Delsarte–Yudin bounds for 29 particles on the sphere S³ with the logarithmic repulsion −ln r

N = 29 classical particles lie on the unit sphere in ℝ⁴, and r is the chord between two. The energy E sums −ln r over all 406 pairs, and E₀ is its minimum.

Bounds are rounded outwards (lower ones down, upper ones up). Gaps come from the printed bounds, and shares of the gap are rounded so that they add up.

With t = x·y = 1 − r²/2, a pair has f(t) = −½ ln(2 − 2t). The zonal polynomials of S³ are P₁ = t, P₂ = (4t² − 1)/3, P₃ = 2t³ − t, P₄ = (16t⁴ − 12t² + 1)/5, P₅ = (16t⁵ − 16t³ + 3t)/3, P₆ = (64t⁶ − 80t⁴ + 24t² − 1)/7, … By the addition theorem, each structure factor S_k = 1 + (2/29) Σ_pairs P_k(t) is a sum of squares. For h = Σ c_k P_k,
E = 420.5 c₀ − 14.5 h(1) + Σ_pairs (f − h) + 14.5 Σ_(k≥1) c_k S_k,
so E₀ ≥ 420.5 c₀ − 14.5 h(1) if h ≤ f and c₁, c₂, … ≥ 0.

Where should h touch f? The uniform moments are ⟨t^j⟩ = 0, 1/4, 0, 1/8, 0, 5/64, … If S₁ to S_m vanished, a particle's 28 partners would have Σ t^j = 29⟨t^j⟩ − 1 = −1, 25/4, −1, 21/8, −1, 81/64, … up to j = m. Rule m, the Gauss or Radau quadrature for these sums, puts w partners at each root t of a polynomial. As f's derivatives are nonnegative, its Hermite interpolant there is an h ≤ f. Each has c_k ≥ 0, and proves E₀ ≥ 14.5 Σ w f. The last column is the rule's own 1 + Σ w P_(m+1)(t), which no real configuration can make negative. All entries are calculated from the unrounded t and w.
m | polynomial | t (w) | f(t) | lower bound | S_(m+1)
1 | 28t + 1 | −1/28 (28) | −0.3641 | −147.9 | −8.3
2 | (t + 1)(36t − 7) | −1 (5.4), 7/36 (22.6) | −0.6931, −0.2385 | −132.39 | −8.5
3 | 32t² + 4t − 7 | −0.534 (13.21), 0.409 (14.79) | −0.5606, −0.08330 | −125.22 | −3.6
4 | (t + 1)(42t² − 6t − 7) | −1 (1.77), −0.343 (14.45), 0.486 (11.78) | −0.6931, −0.4940, −0.01393 | −123.661 | −2.8
5 | 30t³ + 12t² − 11t − 2 | −0.765 (5.37), −0.164 (12.8), 0.530 (9.84) | −0.6307, −0.4227, 0.03066 | −123.135 | 0.28
At m = 6 the rule needs w = −0.41 at t = −1. Rule 5 has S₇ = 4.6, S₈ = 1.5, S₉ = −1.6, S₁₀ = 0.99, S₁₁ = 1.0.

For an explicit h of degree 5, round the nodes to −0.8, −0.8, −0.2, −0.2, 0.5, 0.5 (doubled where h is tangent). Calculated unrounded and shown to 5 decimals, f's divided differences are
order 0: −0.64047, −0.64047, −0.43773, −0.43773, 0, 0
order 1: 0.27778, 0.33789, 0.41667, 0.62533, 1
order 2: 0.10018, 0.1313, 0.2981, 0.53524
order 3: 0.05186, 0.12831, 0.33877
order 4: 0.05881, 0.16189
order 5: 0.0793
h = −0.64047 + 0.27778(t + 0.8) + 0.10018(t + 0.8)² + 0.05186(t + 0.8)²(t + 0.2) + 0.05881(t + 0.8)²(t + 0.2)² + 0.0793(t + 0.8)²(t + 0.2)²(t − 0.5)
= −0.347 + 0.49602t + 0.24419t² + 0.19485t³ + 0.17775t⁴ + 0.0793t⁵
= −0.26373 + 0.61822 P₁ + 0.28313 P₂ + 0.13707 P₃ + 0.05555 P₄ + 0.01487 P₅.
Here f − h = (t + 0.8)²(t + 0.2)²(t − 0.5)² f⁽⁶⁾(ξ)/720 ≥ 0, h(1) = 0.84511 and E₀ ≥ −123.16.

Rule 5 violates S₉ ≥ 0. Linear programs go further, with h ≤ f proved in interval arithmetic.
degree | k > 5 held at S_k ≈ 0 | nearest shells t (w) with w ≥ 0.01, uncertified | lower bound | next S_k ≤ −0.002 (k ≤ 20) | seconds
9 | 9 | −0.43 (4.54), −0.089 (9.96), 0.537 (9.47) | −123.092 | S₁₀ = −0.20 | 0.06
10 | 9, 10 | −0.397 (4.94), −0.08 (9.4), 0.537 (9.45) | −123.092 | – | 0.07

The best of 1000 numerical descents has, numerically, 8 kinds of site, with t from −0.9 to 0.620. Its verified energy gives −123.092 ≤ E₀ ≤ −122.988. Random positions average −101.50, so the correlation energy (the amount that the upper bound saves) is 21.49. Relative to the correlation energy, the gap is 116% at degree 1, 44% at 2, 10% at 3, 3.1% at 4, 0.68% at 5, 0.48% at 9 and 0.48% at 10.

Of the remaining gap of 0.104, Σ (f − h) supplies 71.1% (all shares are uncertified, and from unrounded values). Here the trial's pairs are assigned to the relaxed optimum's nearest shell in t:
r | partners, relaxed | partners, trial | share of gap
0.963 | 9.45 | 9.52 | 44.0%
1.470 | 9.40 | 7.59 | 12.8%
1.672 | 4.94 | 6.69 | 2.0%
1.897 | 4.20 | 4.21 | 12.3%
The S_k supply 28.9%. Forbidding P_k at degree 10 adds the last column to the relative gap. A 0 means zero within the solvers' tolerance.
k | c_k | relaxed S_k | trial S_k | share of gap | loss
1 | 0.622 | 0 | 0 | 0% | 555%
2 | 0.288 | 0 | 6.5×10⁻⁵ | 0.3% | 100%
3 | 0.144 | 0 | 0.00038 | 0.8% | 34%
4 | 0.0606 | 0 | 0.00012 | 0.1% | 9.5%
5 | 0.0189 | 0 | 0.0072 | 1.9% | 2.2%
6 | 0 | 0.70 | 1.3 | 0% | 0
7 | 0 | 3.8 | 2.9 | 0% | 0
8 | 0 | 1.4 | 0.93 | 0% | 0
9 | 0.00231 | 0 | 0.74 | 24.0% | 0.20%
10 | 0.000252 | 0 | 0.51 | 1.8% | 0.0017%

No slack term can exceed the gap, so a ground state has every r ≥ 0.53 (by interval bounds on the last f − h; the trial's least is 0.872) and S₁ ≤ 0.104/(14.5c₁) ≤ 0.012, or |Σx| ≤ 0.59.